Certified correlations of a spin-(3/2, 1, ½) Heisenberg strip with three sites and two triangles per cell

Each cell n ∈ ℤ has spins aₙ, bₙ and cₙ of lengths 3/2, 1 and ½ (ħ = 1), and

H = Σₙ [aₙ·bₙ + 0.5 aₙ·cₙ + aₙ·aₙ₊₁ + bₙ·cₙ + cₙ·aₙ₊₁].

Bound the mean of O = cₙ·aₙ₊₁, averaged over n, in every ground state, and then other correlations.

Bounds, including those on probabilities, are rounded outwards (lower ones down, upper ones up). Widths and probabilities come from the printed bounds.

The spectrum of O runs from −1.25 to 0.75. A matrix-product state of bond dimension χ = 48 has energy at most U = −5.6737 per cell. A ground state of H is a trial state for H + tΣₙO, so if that operator's energy is at least L(t), then t⟨O⟩ ≥ L(t) − U.

For t = −2, that operator is the sum of the translates of

K = a₁·b₁ + 0.5 a₁·c₁ + a₁·a₂ + b₁·c₁ − c₁·a₂.

The lowest sectors of K begin at −5.622 for total spin ½, −5.796 for 3/2 and −3.537 for 5/2. So ⟨O⟩ ≤ (−5.796 + 5.6737)/(−2) ≤ 0.062.

Averaged over translations, any state's density matrix on the consecutive sites a₁, b₁, c₁, a₂, b₂, c₂, a₃ (written a₁…a₃) has equal marginals on its first and last four spins. Minimizing the energy over all such matrices, at round values of t picked with hindsight from the optimization below, gives:

t | L(t) | ⟨O⟩
−2 | −5.367 | ≤ −0.153
−1 | −5.152 | ≤ −0.521
−0.5 | −5.467 | ≤ −0.413
1 | −6.905 | ≥ −1.232
2 | −8.031 | ≥ −1.179
5 | −11.617 | ≥ −1.189

With t optimized for each side, and shown rounded, the interval closes as follows. A longer cluster gave a lower L(0) and is left out. Each row rests on separate certificates, which are not printed. At infinite t, H drops out, which leaves a bound on O alone, such as an end of its spectrum. Widths are fractions of the operator's spectral range.

best cluster tried of each length, by L(0) | L(0) | best t (lower, upper) | ⟨O⟩ | width | time
a₁…a₂ | −6.62501 | ∞, −1.558 | −1.25 to −0.066 | 59% | 0.08 s
a₁…b₂ | −6.400 | 21, −1.586 | −1.248 to −0.068 | 59% | 0.2 s
a₁…c₂ | −6.400 | 15, −1.59 | −1.245 to −0.070 | 59% | 0.3 s
a₁…a₃ | −5.889 | 2.53, −0.944 | −1.176 to −0.522 | 33% | 0.8 s

Without any U, a₁…a₃ allows −1.25 to 0.75; with U = −4.62499 (χ = 1), −1.25 to 0.249; with U = −5.326 (χ = 2), −1.245 to −0.224; with U = −5.596 (χ = 4), −1.202 to −0.445; with U = −5.648 (χ = 8), −1.186 to −0.496.

The same method bounds other means. The last two columns, from the density matrix that gives L(0) and from the trial state, are uncertified.

operator | spectral range | proved on a₁…a₃ | width | at L(0) | trial state
aₙ·bₙ | 4 | −2.272 to −1.460 | 20% | −1.943 | −1.913
aₙ·cₙ | 2 | 0.464 to 0.75 | 14% | 0.715 | 0.691
aₙ·aₙ₊₁ | 6 | −2.887 to −2.097 | 13% | −2.616 | −2.451
bₙ·cₙ | 1.5 | −0.962 to −0.449 | 34% | −0.767 | −0.755
cₙ·aₙ₊₁ | 2 | −1.176 to −0.522 | 33% | −0.920 | −0.901
(aₙ·bₙ)² | 5.25 | 3.462 to 5.491 | 39% | 4.554 | 4.486
bₙ·aₙ₊₁ | 4 | 1.148 to 1.5 | 8.8% | 1.450 | 1.388
cₙ·bₙ₊₁ | 1.5 | 0.121 to 0.5 | 25% | 0.447 | 0.436
bₙ·bₙ₊₁ | 3 | −1.456 to −0.295 | 39% | −1.002 | −0.909

These averages over n have consequences. The term 0.5 aₙ·cₙ has a positive mean energy, at least 0.232. The spins bₙ and cₙ add up to ½ with mean probability 63.2 to 97.5%. The spins cₙ and aₙ₊₁ add up to 1 with mean probability 63.6 to 96.3%.